A sum of squares for free fermions on a tree of five sites

The c are fermion operators, and n = c†c. There are N particles. Enclose the lowest eigenvalue E₀ of
  (a) H = n₂ + n₄ + 3n₅ − (2c†₁c₂ + 2c†₂c₃ + 2c†₂c₄ + 3c†₄c₅ + h.c.); N = 2
  (b) H = −n₂ − 2n₄ − 2n₅ − (c†₁c₂ + 3c†₂c₃ + c†₂c₄ + 3c†₄c₅ + h.c.); N = 3

Bounds are rounded outwards (lower ones down, upper ones up). Unless stated otherwise, percentages come from the rounded numbers as printed.

(a) The aim is to write the energy as a constant plus squares A†A, whose means cannot be negative. H is unchanged by complex conjugation and the site permutation (1 3). Average the ground state over the group that these generate, and write ≃ between operators that then have equal means. Then H ≃ n₂ + n₄ + 3n₅ − 8c†₁c₂ − 4c†₂c₄ − 6c†₄c₅. Take
  A₁ = 3c₁ − 10c₂ + 8c₃ + 4c₄
    A₁†A₁ = 9n₁ + 100n₂ + 64n₃ + 16n₄ − (30c†₁c₂ − 24c†₁c₃ − 12c†₁c₄ + 80c†₂c₃ + 40c†₂c₄ − 32c†₃c₄ + h.c.) ≃ 73n₁ + 100n₂ + 16n₄ − 220c†₁c₂ + 48c†₁c₃ + 88c†₁c₄ − 80c†₂c₄
  A₂ = c₁ + c₂ − 7c₄ + 10c₅
    A₂†A₂ = n₁ + n₂ + 49n₄ + 100n₅ + (c†₁c₂ − 7c†₁c₄ + 10c†₁c₅ − 7c†₂c₄ + 10c†₂c₅ − 70c†₄c₅ + h.c.) ≃ n₁ + n₂ + 49n₄ + 100n₅ + 2c†₁c₂ − 14c†₁c₄ + 20c†₁c₅ − 14c†₂c₄ + 20c†₂c₅ − 140c†₄c₅
  A₃ = 3c†₁ + 5c†₂ + 3c†₃ + 4c†₄ + 2c†₅
    A₃†A₃ = 63 − 9n₁ − 25n₂ − 9n₃ − 16n₄ − 4n₅ − (15c†₁c₂ + 9c†₁c₃ + 12c†₁c₄ + 6c†₁c₅ + 15c†₂c₃ + 20c†₂c₄ + 10c†₂c₅ + 12c†₃c₄ + 6c†₃c₅ + 8c†₄c₅ + h.c.) ≃ 63 − 18n₁ − 25n₂ − 16n₄ − 4n₅ − 60c†₁c₂ − 18c†₁c₃ − 48c†₁c₄ − 24c†₁c₅ − 40c†₂c₄ − 20c†₂c₅ − 16c†₄c₅
  (Σn − 2) ≃ −2 + 2n₁ + n₂ + n₄ + n₅, whose mean is 0
Let W = 2A₁†A₁ + 3A₂†A₂ + 3A₃†A₃ − 48(Σn − 2), and compare it with the energy term by term:
operator | coefficient in W | in 80H
c†₁c₂ | 2·(−220) + 3·2 + 3·(−60) = −614 | −640
c†₂c₄ | 2·(−80) + 3·(−14) + 3·(−40) = −322 | −320
c†₄c₅ | 3·(−140) + 3·(−16) = −468 | −480
n₂ | 2·100 + 3 + 3·(−25) − 48 = 80 | 80
n₄ | 2·16 + 3·49 + 3·(−16) − 48 = 83 | 80
n₅ | 3·100 + 3·(−4) − 48 = 240 | 240
n₁ | 2·73 + 3 + 3·(−18) − 48·2 = −1 | 0
c†₁c₃ | 2·48 + 3·(−18) = 42 | 0
c†₁c₄ | 2·88 + 3·(−14) + 3·(−48) = −10 | 0
c†₁c₅ | 3·20 + 3·(−24) = −12 | 0
c†₂c₅ | 3·20 + 3·(−20) = 0 | 0
1 | 3·63 − 48·(−2) = 285 | 0
So 80H ≃ W − 285 + n₁ − 3n₄ − 26c†₁c₂ − 42c†₁c₃ + 10c†₁c₄ + 12c†₁c₅ + 2c†₂c₄ − 12c†₄c₅. As ⟨W⟩ ≥ 0 and products of n's have means in [0, 1] and the other terms in [−½, ½], E₀ ≥ (−285 − 3 − 13 − 21 − 5 − 6 − 1 − 6)/80 = −17/4 = −4.25.

For an upper bound, take the state (unnormalized; a ket lists its sites' occupations, and its own creation operators stand in the order of those sites):
  2|11000⟩ + 5|10010⟩ + 3|10001⟩ − 2|01100⟩ + 5|01010⟩ + 4|01001⟩ + 5|00110⟩ + 3|00101⟩ + |00011⟩ on sites 1, 2, 3, 4 and 5, with ⟨c†₁c₂⟩ = ⟨c†₂c₃⟩ = 37/118, ⟨c†₂c₄⟩ = 12/59, ⟨c†₄c₅⟩ = 25/59, ⟨n₂⟩ = 49/118, ⟨n₄⟩ = 38/59, ⟨n₅⟩ = 35/118
This gives −8·(37/118) − 4·(12/59) − 6·(25/59) = −346/59 from the hopping and 49/118 + 38/59 + 3·(35/118) = 115/59 from the site terms. So ⟨H⟩ = −231/59 ≤ −3.9152.

Hence −4.25 ≤ E₀ ≤ −3.9152, a gap of 5.7% of the energy that the trial state gains by hopping (5.864). Numerically (uncertified) E₀ ≈ −3.9350, so the lower bound has 94% of the slack. Of the unrounded lower bound's slack in the ground state, in shares rounded to add up, the squares in turn hold under 1%, under 1%, under 1%, and the leftover terms over 99%.

(b) H is unchanged by complex conjugation. Average the ground state over the group that this generates, and write ≃ between operators that then have equal means. Then H ≃ −n₂ − 2n₄ − 2n₅ − 2c†₁c₂ − 6c†₂c₃ − 2c†₂c₄ − 6c†₄c₅. Take
  A₁ = 2c₁ − 5c₂ + 6c₃ + 2c₄
    A₁†A₁ = 4n₁ + 25n₂ + 36n₃ + 4n₄ − (10c†₁c₂ − 12c†₁c₃ − 4c†₁c₄ + 30c†₂c₃ + 10c†₂c₄ − 12c†₃c₄ + h.c.) ≃ 4n₁ + 25n₂ + 36n₃ + 4n₄ − 20c†₁c₂ + 24c†₁c₃ + 8c†₁c₄ − 60c†₂c₃ − 20c†₂c₄ + 24c†₃c₄
  A₂ = 2c†₁ + 7c†₂ + 6c†₃ + 2c†₄
    A₂†A₂ = 93 − 4n₁ − 49n₂ − 36n₃ − 4n₄ − (14c†₁c₂ + 12c†₁c₃ + 4c†₁c₄ + 42c†₂c₃ + 14c†₂c₄ + 12c†₃c₄ + h.c.) ≃ 93 − 4n₁ − 49n₂ − 36n₃ − 4n₄ − 28c†₁c₂ − 24c†₁c₃ − 8c†₁c₄ − 84c†₂c₃ − 28c†₂c₄ − 24c†₃c₄
  A₃ = c†₄ + c†₅
    A₃†A₃ = 2 − n₄ − n₅ − (c†₄c₅ + h.c.) ≃ 2 − n₄ − n₅ − 2c†₄c₅
Let W = A₁†A₁ + A₂†A₂ + 48A₃†A₃:
operator | in W | in 24H
c†₁c₂ | −20 − 28 = −48 | −48
c†₂c₃ | −60 − 84 = −144 | −144
c†₂c₄ | −20 − 28 = −48 | −48
c†₄c₅ | 48·(−2) = −96 | −144
n₂ | 25 − 49 = −24 | −24
n₄ | 4 − 4 + 48·(−1) = −48 | −48
n₅ | 48·(−1) = −48 | −48
n₁ | 4 − 4 = 0 | 0
c†₁c₃ | 24 − 24 = 0 | 0
c†₁c₄ | 8 − 8 = 0 | 0
n₃ | 36 − 36 = 0 | 0
c†₃c₄ | 24 − 24 = 0 | 0
1 | 93 + 48·2 = 189 | 0
So 24H ≃ W − 189 − 48c†₄c₅. Thus E₀ ≥ (−189 − 24)/24 = −71/8 = −8.875.

For an upper bound, take the state:
  |11100⟩ − 7|11010⟩ − 7|11001⟩ − 6|10110⟩ − 6|10101⟩ − |10011⟩ − 2|01110⟩ − 2|01101⟩ on sites 1, 2, 3, 4 and 5, with ⟨c†₁c₂⟩ = 2/15, ⟨c†₂c₃⟩ = 7/15, ⟨c†₂c₄⟩ = 13/180, ⟨c†₄c₅⟩ = 89/180, ⟨n₂⟩ = 107/180, ⟨n₄⟩ = ⟨n₅⟩ = 1/2
This gives −2·(2/15) − 6·(7/15) − 2·(13/180) − 6·(89/180) = −278/45 from the hopping and −107/180 − 4·(1/2) = −467/180 from the site terms. So ⟨H⟩ = −1579/180 ≤ −8.7722.

Hence −8.875 ≤ E₀ ≤ −8.7722, a gap of 1.7% of the energy that the trial state gains by hopping (6.178). Numerically E₀ ≈ −8.7898, so the lower bound has 83% of the slack. The squares hold 52%, 13%, 16%, and the leftover terms 19%.